A sum of squares for a cluster–Ising model on a graph of five sites and eight bonds

Each site has a spin ½ with Pauli matrices X, Y, Z, and a string is a product of these. Enclose the lowest eigenvalue E₀ of
  H = −X₁Z₂Z₃ − Z₁X₂Z₃Z₄Z₅ − Z₁Z₂X₃Z₄Z₅ − Z₂Z₃X₄Z₅ − Z₂Z₃Z₄X₅ − Z₁Z₂ − Z₁Z₃ − Z₂Z₃ − Z₂Z₄ − Z₂Z₅ − Z₃Z₄ − Z₃Z₅ − Z₄Z₅

Giving each term its own lowest eigenvalue, E₀ ≥ −13. The aim is to write the energy as a constant plus squares A†A, whose means cannot be negative. H is unchanged by the site permutations (2 3) and (4 5). Average the ground state over the group that these generate, and write ≃ between operators that then have equal means. Then H ≃ −X₁Z₂Z₃ − 2Z₁Z₂X₃Z₄Z₅ − 2Z₂Z₃Z₄X₅ − 2Z₁Z₂ − Z₂Z₃ − 4Z₂Z₄ − Z₄Z₅. In A†A, two strings with real coefficients leave a cross term only if they commute, and a relative factor i reverses that. Take
  A₁ = 2Y₁Z₂ − 2Y₁Z₃ − Z₂Y₃Z₄Z₅
    A₁² = 9 − 8Z₂Z₃ − 4Y₁Y₃Z₄Z₅ ≃ 9 − 8Z₂Z₃ − 4Y₁Y₂Z₄Z₅
  A₂ = 6 − X₁Z₂Z₃ − 2Z₁X₂Z₃Z₄Z₅ − 2Z₁Z₂ − 4Z₂Z₅ + iZ₂Z₄Y₅
    A₂†A₂ = 62 − 12X₁Z₂Z₃ − 24Z₁X₂Z₃Z₄Z₅ − 24Z₁Z₂ − 48Z₂Z₅ + 4Y₁Y₂Z₄Z₅ + 8X₁Z₃Z₅ + 16Z₁Z₅ − 8Z₄X₅ ≃ 62 − 12X₁Z₂Z₃ − 24Z₁Z₂X₃Z₄Z₅ − 24Z₁Z₂ − 48Z₂Z₄ + 4Y₁Y₂Z₄Z₅ + 8X₁Z₂Z₄ + 16Z₁Z₄ − 8Z₄X₅
  A₃ = 5Z₁ + 3Z₄ − 10Z₅ − 2iZ₄Y₅ + 3X₁Z₂ + 6iZ₂Z₃Z₄Y₅
    A₃†A₃ = 183 + 30Z₁Z₄ − 100Z₁Z₅ − 60Z₄Z₅ + 18X₁Z₂Z₄ + 40Z₄X₅ − 60X₁Z₂Z₅ − 120Z₂Z₃Z₄X₅ − 24Z₂Z₃ ≃ 183 − 70Z₁Z₄ − 60Z₄Z₅ − 42X₁Z₂Z₄ + 40Z₄X₅ − 120Z₂Z₃Z₄X₅ − 24Z₂Z₃
Let W = 9A₁² + 10A₂†A₂ + 2A₃†A₃, and compare it with the energy term by term:
operator | coefficient in W | in 120H
X₁Z₂Z₃ | 10·(−12) = −120 | −120
Z₁Z₂X₃Z₄Z₅ | 10·(−24) = −240 | −240
Z₂Z₃Z₄X₅ | 2·(−120) = −240 | −240
Z₁Z₂ | 10·(−24) = −240 | −240
Z₂Z₃ | 9·(−8) + 2·(−24) = −120 | −120
Z₂Z₄ | 10·(−48) = −480 | −480
Z₄Z₅ | 2·(−60) = −120 | −120
Y₁Y₂Z₄Z₅ | 9·(−4) + 10·4 = 4 | 0
X₁Z₂Z₄ | 10·8 + 2·(−42) = −4 | 0
Z₁Z₄ | 10·16 + 2·(−70) = 20 | 0
Z₄X₅ | 10·(−8) + 2·40 = 0 | 0
1 | 9·9 + 10·62 + 2·183 = 1067 | 0
So 120H ≃ W − 1067 − 4Y₁Y₂Z₄Z₅ + 4X₁Z₂Z₄ − 20Z₁Z₄. As ⟨W⟩ ≥ 0 and no string's mean exceeds 1 in size, E₀ ≥ (−1067 − 4 − 4 − 20)/120 = −73/8 = −9.125.

For an upper bound, start from the uniform mixture with Z₁Z₃ = Z₂Z₃ = Z₂Z₄ = Z₄Z₅ = 1. With c = cos θ and s = sin θ, U = exp(iθG/2) has U†PU = cP + i·sPG if P anticommutes with G. Apply U in turn for
  G = Y₁Z₂, c₁ = 15/17, s₁ = −8/17
  G = Z₂Z₃Y₅, c₂ = 24/25, s₂ = −7/25
  G = Z₃Y₄Z₅, c₃ = 24/25, s₃ = −7/25
  G = Z₁Y₃Z₄Z₅, c₄ = 24/25, s₄ = −7/25
Only products of the fixed strings have nonzero means in the starting state, so ⟨X₁Z₂Z₃⟩ = −s₁ = 8/17, ⟨Z₁X₂Z₃Z₄Z₅⟩ = 0, ⟨Z₁Z₂X₃Z₄Z₅⟩ = −s₄ = 7/25, ⟨Z₂Z₃X₄Z₅⟩ = −s₃ = 7/25, ⟨Z₂Z₃Z₄X₅⟩ = −s₂ = 7/25, ⟨Z₁Z₂⟩ = c₁ = 15/17, ⟨Z₁Z₃⟩ = c₁c₄ = 72/85, ⟨Z₂Z₃⟩ = c₄ = 24/25, ⟨Z₂Z₄⟩ = c₃ = 24/25, ⟨Z₂Z₅⟩ = c₂ = 24/25, ⟨Z₃Z₄⟩ = c₃c₄ = 576/625, ⟨Z₃Z₅⟩ = c₂c₄ = 576/625, ⟨Z₄Z₅⟩ = c₂c₃ = 576/625. This gives ⟨H⟩ = −8/17 − 7/25 − 7/25 − 7/25 − 15/17 − 72/85 − 24/25 − 24/25 − 24/25 − 576/625 − 576/625 − 576/625 = −8.6848.

Hence −9.125 ≤ E₀ ≤ −8.6848, a gap of 5.1% of the trial energy's depth below the spectrum's mean (at 0). Numerically (uncertified) E₀ ≈ −8.8626, so the lower bound has 60% of the slack. Of the unrounded lower bound's slack in the ground state, in shares rounded to add up, the squares in turn hold 24%, 20%, 16%, and the leftover terms 40%.